The vorticity at which a superconducting disc nucleates in a non-uniform field

The linearized Ginzburg–Landau operator H = (−i∇ − A)² acts on the continuum disc r < 1, with ∂ψ/∂r = −½ψ at r = 1. The field is B = 12r², plus a line of 0.5 flux quanta at the centre, where ψ vanishes, so A_φ = 0.5/r + 3r³. Which angular factor e^(imφ) has the lowest level E, and what is E?

Bounds are rounded outwards (lower ones down, upper ones up). Gaps come from the printed numbers.

The enclosed flux is Φ = 0.5 + 3r⁴ quanta, and sector m has the potential (m − Φ)²/r². Since 0.5 ≤ Φ ≤ 3.5, any m < 0 or m > 4 has a higher potential everywhere than the nearer of those two, and can't be lowest. Put x = r² and write the radial function as r^|m − 0.5| f(x). For f > 0 obeying the boundary conditions, a sector's lowest level lies within the range of Hf/f (Barta). When its numerator and denominator are expanded in x^j(1 − x)^(n − j), with n the larger degree, Hf/f is a weighted mean of the ratios of their coefficients. Numerical solutions suggest separating the sectors at 4.3.

m = 1: Hf = −4x f″ − 6f′ − (3x − 9x³)f, with f′(1) = −½f(1).
  f = 4 − 2x − x² + x³, f′ = −2 − 2x + 3x²,
  Hf/f = (12 + 8x − 36x² + 39x³ − 21x⁴ − 9x⁵ + 9x⁶)/(4 − 2x − x² + x³).
The ratios are 12/4 ≈ 3.00, 80/22 ≈ 3.64, 184/49 ≈ 3.76, 215/57 ≈ 3.77, 140/37 ≈ 3.78, 34/13 ≈ 2.62, 2/2 ≈ 1.00, all below 4.3.

m = 0: Hf = −4x f″ − 6f′ + (3x + 9x³)f, with f′(1) = −½f(1).
  f = 4 − 3x + x², f′ = −3 + 2x,
  Hf/f = (18 − 8x − 9x² + 39x³ − 27x⁴ + 9x⁵)/(4 − 3x + x²).
The ratios are 18/4 ≈ 4.50, 82/17 ≈ 4.82, 139/29 ≈ 4.79, 144/25 ≈ 5.76, 82/11 ≈ 7.45, 22/2 ≈ 11.00, all above 4.3.

m = 2: Hf = −4x f″ − 10f′ − (9x − 9x³)f, with f′(1) = −f(1).
  f = 7 − 4x − x² + x³, f′ = −4 − 2x + 3x²,
  Hf/f = (40 − 35x − 18x² + 72x³ − 45x⁴ − 9x⁵ + 9x⁶)/(7 − 4x − x² + x³).
The ratios are 40/7 ≈ 5.71, 205/38 ≈ 5.39, 407/84 ≈ 4.85, 450/97 ≈ 4.64, 313/62 ≈ 5.05, 110/21 ≈ 5.24, 14/3 ≈ 4.67, all above 4.3.

m = 3: Hf = −4x f″ − 14f′ − (15x − 9x³)f, with f′(1) = −(3/2)f(1).
  f = 6 − 5x + x², f′ = −5 + 2x,
  Hf/f = (70 − 126x + 75x² + 39x³ − 45x⁴ + 9x⁵)/(6 − 5x + x²).
The ratios are 70/6 ≈ 11.67, 224/25 ≈ 8.96, 271/41 ≈ 6.61, 208/33 ≈ 6.30, 104/13 ≈ 8.00, 22/2 ≈ 11.00, all above 4.3.

m = 4: Hf = −4x f″ − 18f′ − (21x − 9x³)f, with f′(1) = −2f(1).
  f = 3 − 2x, f′ = −2,
  Hf/f = (36 − 63x + 42x² + 27x³ − 18x⁴)/(3 − 2x).
The ratios are 36/3 ≈ 12.00, 81/10 ≈ 8.10, 69/12 ≈ 5.75, 66/6 ≈ 11.00, 24/1 ≈ 24.00, all above 4.3.

So the ground state has m = 1. Polynomials fitted to flatten Hf/f about the numerical energies, checked exactly, for it and for m = 2, which lies about 1.80 higher:
degree | E ≥ | E ≤ | m = 2 level ≥ | ≤ | E's gap/splitting | seconds
3 | 3.139 | 3.214 | 4.81 | 5.15 | 0.042 | 0.01
4 | 3.157 | 3.205 | 4.92 | 5.05 | 0.027 | 0.01
6 | 3.1808 | 3.1829 | 4.9831 | 4.9854 | 0.0012 | 0.02
8 | 3.181812 | 3.181824 | 4.984202 | 4.984223 | 6.7e-6 | 0.03

The candidate sectors' lowest levels are about 6.081 (m = 0), 3.182 (m = 1), 4.984 (m = 2), 8.360 (m = 3) and 13.624 (m = 4).

The lowest sector as B is scaled, with the flux line fixed:
factor | m | lower | upper
0.3 | 1 | 2.2017 | 2.2018
0.55 | 1 | 2.3093 | 2.3094
0.85 | 1 | 2.8041 | 2.8042
1 | 1 | 3.1818 | 3.1819
1.1 | 1 | 3.4741 | 3.4742